Lower bounds from spin-reflection positivity for a C₁₂H₁₂ hydrocarbon with one hexagon in the Hubbard model

The molecule is C₁₂H₁₂, with the SMILES C=CC(=C)c1ccccc1C=C. Its 12 carbons, numbered in that order, have one π orbital each, and the 12 bonds are 1–2–3–4, 5–6–…–12, 3–5 and 5–10. The Hamiltonian is H = −t Σ hᵢⱼ + U Σ nᵢ↑nᵢ↓, where hᵢⱼ = Σσ (c†ᵢσ cⱼσ + h.c.) hops along a bond. Here t = 1 and U = 1, so energies are in units of t.

E(M) is the lowest energy of this finite lattice model with 12 π electrons and Sᶻ = M, that is, with total spin at least M. We certify these energies and the spin gap.

Bounds are rounded outwards (lower ones down, upper ones up), unless marked ≈. Differences and percentages come from the printed numbers, and errors marked < are rounded up.

Atoms 1, 3, 6, 8, 10 and 12 form one sublattice, against six in the other, and we start from half the difference, M = 0. Exchange particles and holes for the down spins, with a sign on one sublattice. A state becomes a 924×924 matrix W, indexed by the occupations a of six up electrons and b of six down holes. H acts as L(W) = TW + WT + D∘W, where T is the spinless hopping, ∘ multiplies entries, and D(a, b) = 6 − a·b. The cross term is minus a Gram matrix.

Replacing a Hermitian W by |W| can't raise that term and changes no other, so some lowest state has W₀ ⪰ 0 (Lieb). If W ≻ 0 and L(W) ⪰ eW, then E(0) tr(W₀W) = tr(W₀L(W)) ≥ e tr(W₀W). This matrix form of Barta's bound needs only 924×924 factorizations for 853,776 amplitudes. The Hückel levels are ±2.301, ±1.714, ±1.414, ±1, ±0.722 and ±0.497. W = 1 has L(W) = 2T, so the lowest six give e ≈ 2×(−7.648) = −15.296. The best determinant found gives −12.29542 and a converged Lanczos vector −12.53929. Errors below are measured from the latter, as shares of the correlation energy between the two, 0.24387.

The matrix exp(−βT) is a projected spin-density-wave state, and multiplying its entries by exp(−gD), a Gutzwiller factor, keeps it positive. With tr W² = 1 and δ = 10⁻⁷ added to the diagonal, the largest e and the Rayleigh quotient bracket E(0) (a dash is below −100):

β | g = 0 | g = 0.05 | g = 0.1 | g = 0.2 | g = 0.3
0.3 | [−13.8, −6.5] | [−13.8, −6.3] | [−13.9, −6.1] | [−14.0, −5.6] | [−14.1, −5.2]
0.5 | [−13.23, −9.1] | [−13.29, −8.9] | [−13.34, −8.6] | [−13.45, −8.2] | [−13.6, −7.7]
0.7 | [−12.93, −10.5] | [−12.98, −10.4] | [−13.03, −10.2] | [−13.15, −9.8] | [−13.26, −9.4]
1.5 | [–, −12.23] | [−35, −12.27] | [−17.6, −12.29] | [−12.68, −12.22] | [−12.79, −12.05]
3 | [–, −12.32] | [−54, −12.41] | [−30, −12.479] | [−26, −12.521] | [−25, −12.452]
10 | [–, −12.29] | [–, −12.39] | [–, −12.461] | [–, −12.513] | [–, −12.453]

The best lower bound here, at β = 1.5 and g = 0.2, errs by 58%, and the best upper bound, at β = 3 and g = 0.2, by 7.5%. The latter state's own lower bound is worse than that of W = 1. Lanczos vectors grown from W = 1 needn't be positive, so δ is tuned for their lower bounds.

steps | least eigenvalue of W | δ | E(0) ≥ | error | E(0) ≤ | error
4 | −0.05 | 0.1 | −13.87 | 546% | −9.163 | >1000%
8 | −0.02 | 0.1 | −12.85 | 127% | −12.186 | 145%
12 | −0.007 | 0.1 | −12.80 | 107% | −12.5312 | 3.3%
16 | −3×10⁻⁴ | 0.01 | −12.83 | 119% | −12.53914 | 0.062%
24 | −10⁻⁵ | 3×10⁻⁴ | −12.559 | 8.1% | −12.53929 | <0.005%

After 69 Lanczos steps, W's eigenvalues begin 0.970, 0.136, 0.115, 0.093 and 0.084, and 130 of the 924 are below 10⁻⁷. With δ = 10⁻⁷ it proves −12.53931 ≤ E(0) ≤ −12.53929, in 8.9 s. Other sectors go the same way.

M | size of W | free electrons | E(M) ≥ | E(M) ≤ | E(M) − E(M − 1)
0 | 924 | −15.296 | −12.5394 | −12.5392 | –
1 | 792 | −14.302 | −11.7084 | −11.7083 | [0.8308, 0.8311]
2 | 495 | −12.858 | −10.5174 | −10.5173 | [1.1909, 1.1911]
3 | 220 | −10.858 | −8.8815 | −8.8814 | [1.6358, 1.6360]
4 | 66 | −8.030 | −6.5751 | −6.5750 | [2.3063, 2.3065]
5 | 12 | −4.602 | −3.7854 | −3.7853 | [2.7896, 2.7898]
6 | 1 | 0.000 | 0.0000 | 0.0000 | [3.7853, 3.7854]

So the ground state is a singlet, and the lowest state of higher spin is 0.8308 to 0.8311 above it, against 0.994 for free electrons.